A renormalized lower bound for a spin-½ chain with XIZ, ZX and X terms

Each site n ∈ ℤ has a spin ½, with Pauli matrices Xₙ, Yₙ, Zₙ, and

H = Σₙ [−XₙZₙ₊₂ − 0.75 ZₙXₙ₊₁ − 0.5 Xₙ].

Bound the ground-state energy per site, e, by consistent marginals that a matrix-product tensor compresses.

Bounds are rounded outwards (lower ones down, upper ones up). Gaps come from the printed numbers.

Take the matrix-product state with A(↑) = [[12, −1], [1, 6]] and A(↓) = [[6, 3], [−3, 3]]. On the entries 11, 12, 22 of a symmetric M, its transfer map M → ΣAMAᵀ is [[180, 12, 10], [−6, 80, 3], [10, −6, 45]], with leading eigenvalue (225 + √18265)/2 ≈ 180.07. Contracting with the left and right fixed points [[0.929, 0.054], [0.054, 0.071]] and [[0.929, −0.054], [−0.054, 0.071]] (shown rounded) gives ⟨XₙZₙ₊₂⟩ = 0.4996, ⟨ZₙXₙ₊₁⟩ = 0.5316 and ⟨Xₙ⟩ = 0.7565, so e ≤ −1.2765. Bond dimension χ = 48 gives e ≤ −1.299785. The best product state found has −1.244769, which puts the correlation energy at about 0.055016. Gaps to −1.299785, in brackets below, are fractions of that.

Minimizing the energy over density matrices of a window whose left and right marginals agree gives e ≥ −1.381 on 3 sites (148%), −1.363 on 4 (115%), −1.3092 on 5 (17%), −1.3020 on 6 (4.0%) and −1.3017 on 7 (3.5%), the last in 3 s.

Beyond six sites, keep only ω = (1⊗W⊗1)ρ(1⊗W⊗1)ᵀ, of side 4χ², where W sends the inner spins to the product of their matrices: ↑↑ → [[143, −18], [18, 35]], ↑↓ → [[75, 33], [−12, 21]], ↓↑ → [[75, 12], [−33, 21]], ↓↓ → [[27, 27], [−27, 0]], and so on. If R and L multiply in one more spin's matrix on the right and on the left, the next length's ω′ ⪰ 0 has tr_right ω′ = (1⊗R)ω(1⊗R)ᵀ and tr_left ω′ = (L⊗1)ω(L⊗1)ᵀ. The true state meets all these conditions whatever the tensor, so each entry below is a lower bound on e. A column ends when it stalls, closes the gap or grows costly.

sites | side of ρ | the tensor above | a χ = 3 tensor with energy −1.29884 | a χ = 4 tensor with energy −1.29955
8 | 256 | −1.3020 (4.0%), 0.3 s | −1.30024 (0.83%), 0.7 s | −1.30013 (0.63%), 4 s
12 | 4096 | −1.3019 (3.8%), 0.4 s | −1.29995 (0.30%), 2 s | −1.299855 (0.13%), 14 s
16 | 65536 | not run | −1.29993 (0.26%), 3 s | −1.299843 (0.11%), 25 s
24 | 2²⁴ | not run | −1.29993 (0.26%), 5 s | −1.299842 (0.10%), 53 s

Compression leaves a gap of 0.000057 at best in this table, 34 times smaller than the 0.001915 of seven full sites. A random χ = 2 tensor gives −1.3020 (4.0%) on 12 sites. Altogether −1.299842 ≤ e ≤ −1.299785. The lower bound comes from the table's entry for 24 sites and χ = 4, and the upper from the state with χ = 48, by separate certificates that are not printed.

uncertified mean | optimum on 24 sites, χ = 4 | a trial state of large χ
XₙZₙ₊₂ | 0.5503 | 0.5501
ZₙXₙ₊₁ | 0.5090 | 0.5090
Xₙ | 0.7356 | 0.7359